Bound states of a waveguide junction with three leads

A → · ·
B · · ·
C D E F
↓ · · ↓

A to F are unit squares. Each arrow continues its row or column to infinity. With hard walls, bound the eigenvalues λₙ of −∇² below the continuum.

Bounds are rounded outwards (lower ones down, upper ones up). Gaps and binding energies come from the printed numbers.

The leads are 1 wide, so the continuum's edge is π² = 9.869604. Cutting off the leads and separating these pieces, with Neumann conditions on all sides that aren't entirely wall, can only lower any level that lies below the edge:

piece | size | hard on | levels/π²
A | 1×1 | left, top | (1/2)² + (1/2)² = 1/2; too high: (1/2)² + (3/2)² = 5/2
B | 1×1 | left, right | too high: 1 + 0 = 1
C | 1×1 | left | (1/2)² + 0 = 1/4; too high: (1/2)² + 1 = 5/4
DE | 2×1 | bottom, top | too high: 0 + 1 = 1
F | 1×1 | right, top | (1/2)² + (1/2)² = 1/2; too high: (1/2)² + (3/2)² = 5/2

With three values below 1, at most three levels lie there. Hard walls around CDEF give 17/16, too high to show binding.

Cut each lead off. A hard wall at the cut raises the levels. A Robin wall with the coefficient κ = √(t − ε), where t is that lead's threshold, can only lower any level that lies below the energy ε. With ε at the edge, finite elements (Lehmann–Goerisch from below, Ritz from above) bracket the count:

lead kept, in widths | Robin levels ≥ | hard levels ≤ | count | time
0 | 6.998, 8.238, 8.365, 12.07 | 9.206, 10.95 | 1 to 3 | 0.4 s
1/2 | 7.714, 8.905, 9.037, 11.71 | 8.157, 9.782, 10.16 | 2 to 3 | 0.6 s
3/2 | 7.894, 9.134, 9.273, 10.64 | 7.922, 9.276, 9.466, 11.82 | 3 | 0.3 s

Putting ε at each level gives the lower bounds below, and trial tails that decay at the rate κ give the upper ones. Binding is the edge minus the upper bound.

n | κ | lower | upper | binding/edge | gap/binding
1 | 1.4 | 7.90745 | 7.90770 | 19.9% | 0.013%
2 | 0.8206 | 9.19581 | 9.19596 | 6.83% | 0.022%
3 | 0.72 | 9.35080 | 9.35097 | 5.25% | 0.033%

So exactly three levels lie below the edge. The maps give the trial probabilities in percent (uncertified), with the sign of ψ, or ± where both signs matter.

n = 1, with 11% in the leads:
 2  ·  ·  ·
12  ·  ·  ·
58 16  1 <1

n = 2, with 30% in the leads:
 −5   ·   ·   ·
 −2   ·   ·   ·
 <1  +2 +19 +42

n = 3, with 38% in the leads:
+41   ·   ·   ·
+11   ·   ·   ·
 −4  −1  +1  +4